Intermediate Hamiltonians for a donor with a Gaussian central cell

In the continuum in three dimensions, H = −½∇² + V(r) in atomic units, with V(r) = −1/r − 0.5e^(−0.25r²). Bound the lowest level E with ℓ = 2 and with ℓ = 3, by splitting off a solvable Coulomb Hamiltonian H₀ and projecting the rest on N functions. Errors, in brackets, are relative to the binding energy.

Bounds are rounded outwards (lower ones down, upper ones up), and the Sturmians' κ and Z in the safe direction. Errors come from the printed numbers.

Write H = H₀ + W with W > 0. By Cauchy–Schwarz, W ≥ Σ|i⟩(B⁻¹)ᵢⱼ⟨j| for any N functions, where Bᵢⱼ = ⟨i|1/W|j⟩. Bazley takes H₀'s lowest eigenstates, so the levels are bounded below by those of an N×N matrix, but capped at the first level of H₀ that is left out. Ritz's upper bound uses ⟨i|W|j⟩ in place of B⁻¹. Integrals and eigenvalues are enclosed in interval arithmetic, and errors are measured from the middle of a validated node count's interval. The tables give that matrix's lowest eigenvalue, the cap, and the resulting bounds.

For ℓ = 2, −0.05682353 < E < −0.05682352, and the next level is between −0.0319569 and −0.0319567. The base potential −1.5/r leaves W = 0.5/r − 0.5e^(−0.25r²). H₀'s levels begin −1/8, −9/128 and −0.045, and its first two reduced radial functions are r³e^(−r/2) and (1 − r/8)r³e^(−3r/8). In the first, ⟨1/W⟩ ≈ 14.3595, whose inverse 0.0696403 replaces ⟨W⟩ ≈ 0.0771562. For N = 2, with normalized functions, B ≈ [[14.3595, −4.25896], [−4.25896, 28.1780]] and B⁻¹ ≈ [[0.0729087, 0.0110198], [0.0110198, 0.0371543]].
N | matrix's lowest | cap | lower | Ritz | lower, next level
1 | −0.05536 | −9/128 | −0.0704 (24%) | −0.0478 (16%) | −0.0704 (120%)
2 | −0.057152 | −0.045 | −0.05716 (0.59%) | −0.05657 (0.45%) | −0.0450 (41%)
3 | −0.057131 | −1/32 | −0.05714 (0.56%) | −0.05667 (0.27%) | −0.03215 (0.60%)
4 | −0.057113 | −9/392 | −0.05712 (0.52%) | −0.05671 (0.20%) | −0.03215 (0.60%)
6 | −0.057095 | −1/72 | −0.05710 (0.49%) | −0.056739 (0.15%) | −0.03215 (0.60%)
The cap sets the lower bound on E at N = 1.

The deeper base −2.1/r, tuned for N = 6, has the levels −0.245, −441/3200 and −0.0882. In its lowest state, ⟨1/W⟩ ≈ 4.70459, whose inverse 0.212558 replaces ⟨W⟩ ≈ 0.234072. For N = 2, with normalized functions, B ≈ [[4.70459, −1.36671], [−1.36671, 9.15312]] and B⁻¹ ≈ [[0.222197, 0.0331776], [0.0331776, 0.114206]].
N | matrix's lowest | cap | lower | Ritz | lower, next level
1 | −0.03244 | −441/3200 | −0.1379 (143%) | −0.0109 (81%) | −0.138 (332%)
2 | −0.056385 | −0.0882 | −0.0882 (55%) | −0.0557 (2.0%) | −0.0882 (176%)
3 | −0.0568413 | −49/800 | −0.0613 (7.9%) | −0.0568146 (0.016%) | −0.0613 (92%)
4 | −0.0568413 | −0.045 | −0.056842 (0.033%) | −0.0568146 (0.016%) | −0.0450 (41%)
6 | −0.0568413 | −49/1800 | −0.056842 (0.033%) | −0.0568147 (0.016%) | −0.031969 (0.038%)
The cap sets the lower bound on E at N = 1, 2 and 3.

Bound Coulomb states are not complete, but the Sturmians Sₙ, which are r³ e^(−κr) times Laguerre polynomials orthonormal in the weight 1/r, are. With a base −Z/r, they make H₀ + ½κ² diagonal, with entries κ(n + 3) − Z for n = 0, 1, …. Projecting W on Sₙ/r then proves E ≥ −½κ² if that diagonal plus B⁻¹ is positive, and no omitted entry is negative. Any Z ≥ 1.5 keeps W positive, and Z is taken about as large as the omitted entries allow. The Ritz column uses its own κ, at which −½κ² is its result. For N = 1, κ = 0.375 and Z = 1.5 give the entries −0.375 and 0, and B⁻¹ ≈ 0.472446 lifts the first to 0.097. For N = 2, κ = 0.33797 and Z = 1.68 give the entries −0.66609, −0.32812 and 0.00985. Then B ≈ [[1.4996615, 0.048955621], [0.048955621, 1.5547486]], and the sum [[0.00141327, −0.0210182], [−0.0210182, 0.315733]] has determinant 4.5×10⁻⁶.
N | κ | Z | lower | Sturmian Ritz | time
1 | 0.375 | 1.5 | −0.0704 (24%) | −0.05654 (0.50%) | 0.1 s
2 | 0.33797 | 1.68 | −0.05712 (0.52%) | −0.05661 (0.38%) | 0.4 s
3 | 0.33736 | 2.02 | −0.056906 (0.15%) | −0.05668 (0.25%) | 0.7 s
4 | 0.337204 | 2.36 | −0.056854 (0.054%) | −0.056733 (0.16%) | 1.1 s
6 | 0.337133 | 3 | −0.0568294 (0.010%) | −0.056798 (0.045%) | 1.7 s
From below, six Sturmians beat the best result with six bound states.

For ℓ = 3, −0.0312610122 < E < −0.0312610121, and the next level is between −0.0200092 and −0.0200091. With the base −1.5/r, H₀'s levels begin −9/128, −0.045 and −1/32, and its first two reduced radial functions are r⁴e^(−3r/8) and (1 − 3r/40)r⁴e^(−3r/10). In the first, ⟨1/W⟩ ≈ 24.0106, whose inverse 0.0416483 replaces ⟨W⟩ ≈ 0.0467128. For N = 2, with normalized functions, B ≈ [[24.0106, −7.07892], [−7.07892, 42.0082]] and B⁻¹ ≈ [[0.0438256, 0.00738518], [0.00738518, 0.0250494]].
N | matrix's lowest | cap | lower | Ritz | lower, next level
1 | −0.02866 | −0.045 | −0.0450 (44%) | −0.0235 (25%) | −0.0450 (125%)
2 | −0.0312947 | −1/32 | −0.031295 (0.11%) | −0.031216 (0.14%) | −0.0313 (56%)
3 | −0.0312947 | −9/392 | −0.031295 (0.11%) | −0.031217 (0.14%) | −0.0230 (15%)
4 | −0.0312938 | −9/512 | −0.031294 (0.11%) | −0.031225 (0.12%) | −0.020036 (0.13%)
6 | −0.0312917 | −9/800 | −0.031292 (0.099%) | −0.031232 (0.093%) | −0.020036 (0.13%)
The cap sets the lower bound on E at N = 1.

The deeper base −2.5/r, tuned for N = 6, has the levels −25/128, −1/8 and −25/288. In its lowest state, ⟨1/W⟩ ≈ 4.81554, whose inverse 0.207661 replaces ⟨W⟩ ≈ 0.231245. For N = 2, with normalized functions, B ≈ [[4.81554, −1.40525], [−1.40525, 8.40998]] and B⁻¹ ≈ [[0.218306, 0.0364774], [0.0364774, 0.125001]].
N | matrix's lowest | cap | lower | Ritz | lower, next level
1 | 0.01235 | −1/8 | −0.1250 (300%) | 0.0360 (215%) | −0.125 (525%)
2 | −0.02675 | −25/288 | −0.0869 (178%) | −0.0244 (22%) | −0.0869 (334%)
3 | −0.031044 | −25/392 | −0.0638 (104%) | −0.03087 (1.3%) | −0.0638 (219%)
4 | −0.03125986 | −25/512 | −0.0489 (56%) | −0.0312578 (0.010%) | −0.0489 (144%)
6 | −0.0312610693 | −1/32 | −0.031261070 (0.00019%) | −0.031260956 (0.00018%) | −0.0313 (56%)
The cap sets the lower bound on E at N = 1, 2, 3 and 4.

With Sturmians, the entries are κ(n + 4) − Z. For N = 1, κ = 0.3 and Z = 1.5 give the entries −0.3 and 0, and B⁻¹ ≈ 0.499273 lifts the first to 0.20. For N = 2, κ = 0.250059 and Z = 1.5 give the entries −0.499764, −0.249705 and 0.000354. Then B ≈ [[2.0009418, 0.0021097305], [0.0021097305, 2.0047560]], and the sum [[1.22×10⁻⁶, −0.000526], [−0.000526, 0.249]] has determinant 2.7×10⁻⁸.
N | κ | Z | lower | Sturmian Ritz | time
1 | 0.3 | 1.5 | −0.0450 (44%) | −0.03126027 (0.0024%) | 0.1 s
2 | 0.250059 | 1.5 | −0.0312648 (0.012%) | −0.03126032 (0.0022%) | 0.4 s
3 | 0.2500496 | 1.75 | −0.0312625 (0.0048%) | −0.03126035 (0.0021%) | 0.6 s
4 | 0.250047 | 2 | −0.03126176 (0.0024%) | −0.03126042 (0.0019%) | 0.9 s
6 | 0.2500451 | 2.5 | −0.03126128 (0.00086%) | −0.03126055 (0.0015%) | 1.7 s
From below, these Sturmians don't beat the best result with six bound states.